Bosons at fillings 1/2, 3 and 6 of the lowest Landau level, with dipolar repulsion and a contact force

Spinless bosons on the infinite plane are confined to the lowest Landau level, with ν particles per flux quantum. Lengths are in magnetic lengths. Parallel dipoles stand side by side in a frozen Gaussian transverse state with oscillator length 0.3. The net contact term is tuned to zero, and the rest falls as 1/r³. The pair potential is v(r) = 2 (4/√π) ∫₀^∞ s² exp(−s²r²) ds/(1 + 0.18s²)^(3/2). A contact force adds the pseudopotential V₀ = 1. We bound ε, the least interaction energy per particle less the uniform mean field, in this projected model.

Bounds are rounded outwards: lower ones and their terms down, and upper ones (the trial states' energies) up. Gaps and percentages come from the printed numbers.

The guiding centres Rⱼ have a structure factor s = ⟨|Σⱼ exp(ik·Rⱼ)|²⟩/N ≥ 0, averaged over angles and without the mean density's peak. Write x = k² and [f] = ∫s f exp(−x/2) dx. A particle has on average aₘ = 2ν − 2(−1)ᵐ + [Lₘ] ≥ 0 partners of relative angular momentum m, with Laguerre's Lₘ(x). The statistics make aₘ = 0 for odd m. With U = 1 + v̂/(4π), ε = ε₀ + [U]/2, where ε₀ = −½∫U exp(−x/2) dx = −2.7590, rounded down. Since s ≥ 0, any W ≤ U has [W] ≤ [U]. A certificate is a W whose moment the constraints bound from below. Interval arithmetic proves each inequality for all x > 0.

ν = 1/2.
W = 2.6L₀ + 0.1L₁ = 2.7 − 0.1x ≤ U

x | 0.5 | 1 | 2 | 4 | 7 | 10 | 15
U | 3.058 | 2.860 | 2.621 | 2.346 | 2.110 | 1.960 | 1.794
W | 2.650 | 2.600 | 2.500 | 2.300 | 2.000 | 1.700 | 1.200

So [W] = 5 − 5.4ν + 2.6a₀, and ε ≥ −2.7590 + 1.1500 = −1.6090.

ν = 3.
W = −0.38L₁ + 0.06L₃ = −0.32 + 0.2x + 0.18x²/2 − 0.06x³/6 ≤ U

x | 0.5 | 1 | 2 | 4 | 7.4 | 10 | 15
U | 3.058 | 2.860 | 2.621 | 2.346 | 2.087 | 1.960 | 1.794
W | −0.199 | −0.040 | 0.360 | 1.280 | 2.036 | 0.680 | −10.82

So [W] = 0.64 + 0.64ν, and ε ≥ −2.759 + 1.280 = −1.479.

ν = 6. Use the same certificate.

So [W] = 0.64 + 0.64ν, and ε ≥ −2.759 + 2.240 = −0.519.

From above, a condensate with one vortex in each cell of area 2π has ε = νΣU(G²) exp(−G²/2), over nonzero reciprocal vectors. The triangular lattice's first shells, of six each, have G² = 4π/√3 times 1, 3 and 4, where U = 2.095, 1.652 and 1.551. The table sums all shells, unrounded. Laughlin's 1/p state has aₘ = 0 for m < p, so its energy is at most the largest that the constraints then allow.

State | ν = 1/2 | ν = 3 | ν = 6
triangular vortex lattice | 0.168 | 1.01 | 2.01
square vortex lattice | 0.194 | 1.17 | 2.33
Laughlin fluid | −1.281 (1/2) | – | –
domains of Laughlin's 1/2 and a vortex lattice | – | 1.82 (lattice at ν = 13/4) | –

Optimized lower bounds follow, first from the pair constraints up to a given m, and last with one group of them left out.

Constraints | ν = 1/2 | ν = 3 | ν = 6 | Time
s ≥ 0 alone | −2.759 | −2.76 | −2.76 | –
m ≤ 1 | −1.586 | −2.76 | −2.76 | 0.02 s
m ≤ 3 | −1.586 | −1.45 | −0.47 | 0.03 s
m ≤ 5 | −1.579 | −1.36 | −0.37 | 0.03 s
m ≤ 7 | −1.577 | −1.36 | −0.37 | 0.04 s
m ≤ 11 | −1.576 | −1.34 | −0.34 | 0.05 s
m ≤ 15 | −1.576 | −1.34 | −0.34 | 0.08 s
m ≤ 19 | −1.576 | −1.34 | −0.34 | 0.1 s
m ≤ 19 without the statistics' zeros | −1.585 | −2.76 | −2.76 | –
m ≤ 19 without aₘ ≥ 0 | −2.258 | −1.43 | −0.42 | –

With gaps relative to |ε₀|:
At ν = 1/2, −1.576 ≤ ε ≤ −1.281 (11%).
At ν = 3, −1.34 ≤ ε ≤ 1.01 (85%).
At ν = 6, −0.34 ≤ ε ≤ 2.01 (85%).

The first amplitudes at the relaxations' optima are uncertified, and 0 means under 0.0005.

m | 0 | 2 | 4 | 6
pseudopotential Vₘ | 2.96 | 0.0981 | 0.0333 | 0.0178
ν = 1/2: aₘ with pair constraints | 0 | 1.58 | 5.18 | 0
ν = 3: aₘ with pair constraints | 5.35 | 19.71 | 0 | 20.59
in the best trial state | 6.96 | 18.39 | 0 | 25.71
ν = 6: aₘ with pair constraints | 12.30 | 38.12 | 0 | 46.07
in the best trial state | 13.92 | 36.79 | 0 | 51.43